A massless particle in a potential that changes its power: local-energy bounds for a nonlocal operator

In the continuum in three dimensions (ħ = c = 1), H = |p| + V(r), where |p| = √(−∇²) and V = 4r³/(1 + r). Bound the lowest level E for ℓ = 0, ℓ = 1 and ℓ = 3. Gaps are relative to the kinetic energy.

Bounds are rounded outwards (lower ones down, upper ones up). Gaps come from the printed numbers.

Dividing out r^ℓ turns each sector into the radial problem in D = 3 + 2ℓ dimensions. The kernel of |p| is negative off the diagonal, so Barta's inequality survives: E ≥ inf L, with L = V + (|p|ψ)/ψ, for any positive ψ. Take ψ = z^h Q(z), with z = a²/(a² + r²), h = (D + 1)/2 and a polynomial Q. Since z^h is the Poisson kernel, |p| acts on it by a derivative in a, and further derivatives give |p|z^(h+j) = z^h Tⱼ(z)/a, with T₀ = 2hz − 1 and Tⱼ₊₁ = Tⱼ + [Tⱼ/2 − (1 − z)(hTⱼ + zTⱼ′)]/(h + j). For each number of terms, a is chosen anew and linear programs choose Q, which is rounded to integers, and interval arithmetic proves each infimum. The tables show L at a few radii, the Ritz upper bound from the same functions, and the gap between the two bounds.

For ℓ = 0, D = 3, and the recursion starts with T₀ = −1 + 4z, T₁ = −1/4 − 2z + 6z², T₂ = −1/8 − z/2 − 3z² + 8z³ and T₃ = −5/64 − z/4 − 3z²/4 − 4z³ + 10z⁴.
- a = 1 and Q = 1 give L = V + (−1 + 4z) ≥ 2.47, tightest at r ≈ 0.63. This ψ has ⟨|p|⟩ = 3/2 and ⟨V⟩ ≈ 2.3023.
- a = 1.2 and Q = 1 + 3185z give L = V + (−5315 − 42440z + 127400z²)/(8Q) ≥ 2.59, tightest at r ≈ 0.69.
- a = 2 and Q = 15 − 49z + 42z² give L = V + (−8 + 137z − 420z² + 336z³)/(2Q) ≥ 2.71, tightest at r ≈ 0.48.
- a = 1.5 and Q = 3 − 16z + 27z² − 11z³ give L = V + (−97 + 2128z − 10800z² + 16640z³ − 7040z⁴)/(96Q) ≥ 2.804, tightest at r ≈ 0.56.
- a = 1.5 and Q = 1 + 4516z − 26871z² + 54945z³ − 35212z⁴ + 6057z⁵ give L ≥ 2.8411, tightest at r ≈ 0.27 and 0.75.
terms | L(0.12) | L(0.4) | L(0.8) | L(1.5) | L(4) | lower | upper | gap | lower bound's time
1 | 2.95 | 2.63 | 2.58 | 5.63 | 50.44 | 2.47 | 3.803 | 65% | 8 ms
2 | 3.08 | 2.78 | 2.63 | 5.15 | 47.44 | 2.59 | 2.906 | 15% | 0.1 s
3 | 2.79 | 2.72 | 2.80 | 2.87 | 51.58 | 2.71 | 3.107 | 19% | 0.2 s
4 | 2.871 | 2.816 | 2.832 | 2.817 | 51.43 | 2.804 | 2.8574 | 2.6% | 0.2 s
6 | 2.8457 | 2.8427 | 2.8415 | 2.8458 | 50.24 | 2.8411 | 2.84864 | 0.37% | 0.3 s
With up to eight terms Ritz reaches 2.84852, which leaves a gap of 0.36% of the kinetic energy, itself about 2.04.

For ℓ = 1, D = 5, and the recursion starts with T₀ = −1 + 6z, T₁ = −1/6 − 2z + 8z², T₂ = −1/16 − 3z/8 − 3z² + 10z³ and T₃ = −1/32 − 3z/20 − 3z²/5 − 4z³ + 12z⁴.
- a = 1 and Q = 1 give L = V + (−1 + 6z) ≥ 3.79, tightest at r ≈ 0.79. This ψ has ⟨|p|⟩ = 5/2 and ⟨V⟩ ≈ 2.1892.
- a = 1.2 and Q = 1 + 3563z give L = V + (−17845 − 213600z + 855120z²)/(36Q) ≥ 3.88, tightest at r ≈ 0.81.
- a = 1.5 and Q = 1 − 6z + 10z² give L = V + (−5 + 114z − 624z² + 800z³)/(12Q) ≥ 4.01, tightest at r ≈ 0.88.
- a = 1.5 and Q = 10 − 52z + 86z² − 37z³ give L = V + (−2665 + 65904z − 312864z² + 483840z³ − 213120z⁴)/(720Q) ≥ 4.13, tightest at r ≈ 0.66.
- a = 1.2 and Q = 62 − 528z + 1600z² − 1843z³ + 902z⁴ − 151z⁵ give L ≥ 4.1586, tightest at r ≈ 0.46 and 0.90.
terms | L(0.15) | L(0.4) | L(0.8) | L(2) | L(4) | lower | upper | gap | lower bound's time
1 | 4.88 | 4.36 | 3.80 | 10.87 | 50.55 | 3.79 | 4.690 | 30% | 5 ms
2 | 4.77 | 4.36 | 3.89 | 10.24 | 48.41 | 3.88 | 4.216 | 11% | 70 ms
3 | 4.68 | 4.41 | 4.03 | 6.07 | 51.42 | 4.01 | 4.182 | 5.8% | 0.2 s
4 | 4.172 | 4.144 | 4.137 | 9.689 | 51.65 | 4.13 | 4.1804 | 1.7% | 0.2 s
6 | 4.2231 | 4.1605 | 4.1609 | 7.381 | 51.53 | 4.1586 | 4.1696 | 0.37% | 0.4 s
With up to eight terms Ritz reaches 4.1695, which leaves a gap of 0.37% of the kinetic energy, itself about 2.98.

For ℓ = 3, D = 9, and the recursion starts with T₀ = −1 + 10z, T₁ = −1/10 − 2z + 12z², T₂ = −1/40 − z/4 − 3z² + 14z³ and T₃ = −1/112 − z/14 − 3z²/7 − 4z³ + 16z⁴.
- a = 1.2 and Q = 1 give L = V + (−5 + 50z)/6 ≥ 6.03, tightest at r ≈ 0.90. This ψ has ⟨|p|⟩ = 15/4 and ⟨V⟩ ≈ 3.2884.
- a = 1 and Q = 3 − 2z give L = V + (−14 + 170z − 120z²)/(5Q) ≥ 6.08, tightest at r ≈ 0.96.
- a = 1.5 and Q = 1 − 6z + 10z² give L = V + (−13 + 390z − 2040z² + 2800z³)/(30Q) ≥ 6.23, tightest at r ≈ 1.0.
- a = 1.5 and Q = 25 − 140z + 247z² − 117z³ give L = V + (−9033 + 266900z − 1327680z² + 2198560z³ − 1048320z⁴)/(840Q) ≥ 6.377, tightest at r ≈ 0.95.
- a = 1.2 and Q = 802 − 7582z + 26282z² − 39238z³ + 27039z⁴ − 7140z⁵ give L ≥ 6.4026, tightest at r ≈ 0.65 and 1.0.
terms | L(0.2) | L(0.5) | L(1) | L(2.5) | L(5) | lower | upper | gap | lower bound's time
1 | 7.30 | 6.60 | 6.08 | 18.58 | 82.95 | 6.03 | 7.039 | 22% | 4 ms
2 | 7.18 | 6.79 | 6.10 | 18.38 | 82.81 | 6.08 | 6.586 | 11% | 90 ms
3 | 7.43 | 6.88 | 6.24 | 17.63 | 83.73 | 6.23 | 6.425 | 4.3% | 0.2 s
4 | 6.402 | 6.443 | 6.379 | 19.49 | 83.74 | 6.377 | 6.4239 | 1.0% | 0.3 s
6 | 6.4528 | 6.4166 | 6.4027 | 19.16 | 83.68 | 6.4026 | 6.41177 | 0.20% | 0.6 s
With up to eight terms Ritz reaches 6.41115, which leaves a gap of 0.19% of the kinetic energy, itself about 4.57.

The step from ℓ = 0 to ℓ = 1 is between 1.310 and 1.329.